Choosing moments to bound the energy of an acyclic C₁₄H₁₆ hydrocarbon in the Hubbard model

The molecule is C₁₄H₁₆, with the SMILES C=CC=CC=CC(=C)C(C=C)=CC=C. Its 14 carbons, numbered in that order, have one π orbital each, and the 13 bonds are 1–2–…–8, 9–10–11, 12–13–14, 7–9 and 9–12. The Hamiltonian is H = −t Σ hᵢⱼ + U Σ nᵢ↑nᵢ↓, where hᵢⱼ = Σσ (c†ᵢσ cⱼσ + h.c.) hops along a bond. Here t = 1 and U = 2, so energies are in units of t.

E₀ is the lowest energy of this finite lattice model with 14 π electrons. Which of 10 families of constraints raise a lower bound on it most cheaply?

Bounds are rounded outwards (lower ones down, upper ones up). Unless stated otherwise, gaps and percentages come from the printed numbers.

The Hückel levels are ±2.170, ±1.802, ±1.481, ±1.247, ±1, ±0.445 and ±0.311, so 14 free electrons close a shell below a gap of 0.622, at a total of −16.91. With the interaction, the best determinant found, which breaks spin symmetry with |n↑ − n↓| up to 0.63, gives E₀ ≤ −10.0993, and a matrix-product state of bond dimension 200 gives E₀ ≤ −11.1460. Their difference, 1.0467, serves as the correlation energy.

A ground state makes the matrix ⟨A†B⟩ positive semidefinite for A, B in any list of operators, and has ⟨A†(Σnᵢ − 14)⟩ = 0, so the least ⟨H⟩ under these conditions is a lower bound. The first list has 1, cᵢσ, nᵢ, nᵢ↑nᵢ↓, cᵢ↑cᵢ↓, the spins Sᵢ and their adjoints. Averaging over spin rotations and particle–hole conjugation leaves 427 unknown moments, and the bound is −16.9127, which up to rounding is no better than dropping the interaction. No state has the optimal moments found. They make atom 13 empty, single and double with probabilities p₀ = 0.000, p₁ = 1.000 and p₂ = 0.000, for which Cauchy–Schwarz limits √(⟨h₁₂,₁₃⟩² + ⟨h₁₃,₁₄⟩²) to √(8p₁)(√p₀ + √p₂) = 0.00, yet they have √(1.008² + 1.715²) = 1.99.

At atom 7 the equations of motion are
  [c₇↑, H] = −c₆↑ − c₈↑ − c₉↑ + 2n₇↓c₇↑,
  [n₇↓c₇↑, H] = 2n₇↓c₇↑ − (n₇↓c₆↑ − S⁻₇c₆↓ + c†₆↓c₇↑c₇↓) − (n₇↓c₈↑ − S⁻₇c₈↓ + c†₈↓c₇↑c₇↓) − (n₇↓c₉↑ − S⁻₇c₉↓ + c†₉↓c₇↑c₇↓).
They suggest some of these 10 candidates, each taken together with adjoints, spin-rotated images and i ↔ j:
- Hubbard operators: nᵢ↓cᵢ↑ on the 14 atoms
- bond hops: c†ᵢσ cⱼσ′ on the 13 bonds
- bond pairs: cᵢσ cⱼσ′ on the 13 bonds
- spin-dressed electrons: Sᶻᵢcⱼ↑ + S⁻ᵢcⱼ↓ on the 13 bonds
- pair-dressed holes: c†ⱼ↓cᵢ↑cᵢ↓ on the 13 bonds
- spin twists: Sᵢ×Sⱼ on the 13 bonds
- assisted hops: Σσ (nᵢ,−σ − ½)c†ᵢσ cⱼσ on the 13 bonds
- distant spin dressings: Sᶻᵢcₖ↑ + S⁻ᵢcₖ↓ on the 14 pairs i, k two bonds apart
- distant hops: c†ᵢσ cₖσ′ on the 14 pairs i, k two bonds apart
- two-site density matrices: ρ ⪰ 0 on the 13 bonds

Each round tries every candidate left. The table gives the share of the remaining gap that it closes, and in brackets the moments that it adds. Of those that close at least 2% and a third of the round's largest share, the best per added moment is kept. A row ends when its family is kept. We stop after six rounds. Figures for sets whose bounds aren't printed use unrounded values.

candidate | round 1 | round 2 | round 3 | round 4 | round 5 | round 6
Hubbard operators | 89% (133) | 83% (120)
bond hops | 88% (454) | 81% (454) | 14% (454) | 18% (440) | 6% (412)
bond pairs | 48% (156) | 27% (156) | 0% (156) | 0% (142) | 0% (142) | 4% (128)
spin-dressed electrons | 0% (311) | 48% (298) | 56% (454)
pair-dressed holes | 54% (284) | 27% (284) | 14% (440) | 18% (724) | 10% (972) | 16% (944)
spin twists | 0% (78) | 18% (78) | 0% (78) | 9% (78) | 3% (78) | 1% (206)
assisted hops | 47% (921) | 30% (908) | 0% (908) | 0% (908) | 0% (908) | 8% (880)
distant spin dressings | 0% (344) | 14% (344) | 38% (512) | 49% (820)
distant hops | 0% (696) | 9% (696) | 0% (668) | 8% (624) | <0.1% (576) | 4% (532)
two-site density matrices | 39% (13)

round | added | moments | largest block | seconds for the kept set | E₀ ≥ | gap/correlation energy
1 | two-site density matrices | 440 | 15 | 0.4 | −14.6794 | 338%
2 | Hubbard operators | 560 | 28 | 0.5 | −11.7602 | 59%
3 | spin-dressed electrons | 1014 | 54 | 1.3 | −11.4138 | 26%
4 | distant spin dressings | 1834 | 82 | 4.7 | −11.2836 | 13%
5 | bond hops | 2246 | 82 | 8.0 | −11.2749 | 12%
6 | pair-dressed holes | 3190 | 108 | 17 | −11.2540 | 10%

The spin-dressed electrons work together with the two-site density matrices: they raise the bound by under 0.001 in round 1, but by 1.713 in round 2. Once the Hubbard operators are in, the gain from bond hops falls from 2.851 to 0.084. Leaving one family out of the final set multiplies its gap by 1.04 (two-site density matrices), 2.8 (Hubbard operators), 2.4 (spin-dressed electrons), 1.66 (distant spin dressings), 1.14 (bond hops) and 1.19 (pair-dressed holes).

Here are some uncertified moments of the optima found, beside the trial state's. Some spin correlations are left out.

moment | round 1 | round 2 | round 6 | trial state
⟨n₁↑n₁↓⟩ | 0.079 | 0.107 | 0.134 | 0.140
⟨n₂↑n₂↓⟩ | 0.079 | 0.157 | 0.165 | 0.168
⟨n₃↑n₃↓⟩ | 0.062 | 0.135 | 0.162 | 0.169
⟨n₄↑n₄↓⟩ | 0.059 | 0.143 | 0.164 | 0.171
⟨n₅↑n₅↓⟩ | 0.058 | 0.145 | 0.165 | 0.172
⟨h₁₂⟩ | 1.462 | 1.493 | 1.542 | 1.587
⟨h₂₃⟩ | 1.300 | 1.046 | 0.954 | 0.909
⟨h₃₄⟩ | 1.286 | 1.272 | 1.387 | 1.432
⟨h₄₅⟩ | 1.278 | 1.108 | 1.008 | 0.962
⟨h₅₆⟩ | 1.277 | 1.297 | 1.399 | 1.447
⟨S₁·S₂⟩ | – | – | −0.408 | −0.422
⟨S₂·S₃⟩ | – | – | −0.161 | −0.134
⟨S₃·S₄⟩ | – | – | −0.329 | −0.333
⟨S₄·S₅⟩ | – | – | −0.178 | −0.148

The mean occupations per one-electron orbital, each rounded on its own, are:

level | round 1 | round 2 | round 6 | trial state
−2.170 | 1.992 | 1.974 | 1.958 | 1.959
−1.802 | 1.997 | 1.964 | 1.947 | 1.948
−1.481 | 1.992 | 1.948 | 1.936 | 1.936
−1.247 | 1.962 | 1.928 | 1.920 | 1.921
−1.000 | 1.955 | 1.894 | 1.908 | 1.906
−0.445 | 1.956 | 1.665 | 1.823 | 1.842
−0.311 | 1.944 | 1.528 | 1.730 | 1.797
0.311 | 0.056 | 0.472 | 0.270 | 0.203
0.445 | 0.044 | 0.335 | 0.177 | 0.158
1.000 | 0.045 | 0.106 | 0.092 | 0.094
1.247 | 0.038 | 0.072 | 0.080 | 0.079
1.481 | 0.008 | 0.053 | 0.064 | 0.064
1.802 | 0.003 | 0.036 | 0.053 | 0.052
2.170 | 0.008 | 0.026 | 0.042 | 0.041

With the multipliers checked in interval arithmetic, the families kept give −11.2540 ≤ E₀ ≤ −11.1460. For other values of U, here is the bracket with the first list and Hubbard operators, and the share of it that one more family closes.

U | 1 | 4 | 8 | 16
E₀ ≤ | −13.723 | −7.619 | −4.360 | −2.273
E₀ ≥ | −13.936 | −8.784 | −5.596 | −3.107
bond hops | 0% | 10% | 6% | 3%
bond pairs | 0% | 0% | 0% | 0%
spin-dressed electrons | 55% | 56% | 57% | 60%
pair-dressed holes | 14% | 8% | 5% | 2%
spin twists | 0% | 0% | 0% | 0%
assisted hops | 0% | 0% | 0% | 0%
distant spin dressings | 43% | 31% | 21% | 11%
distant hops | 0% | 0% | 0% | 0%
two-site density matrices | 0% | 0% | 0% | 0%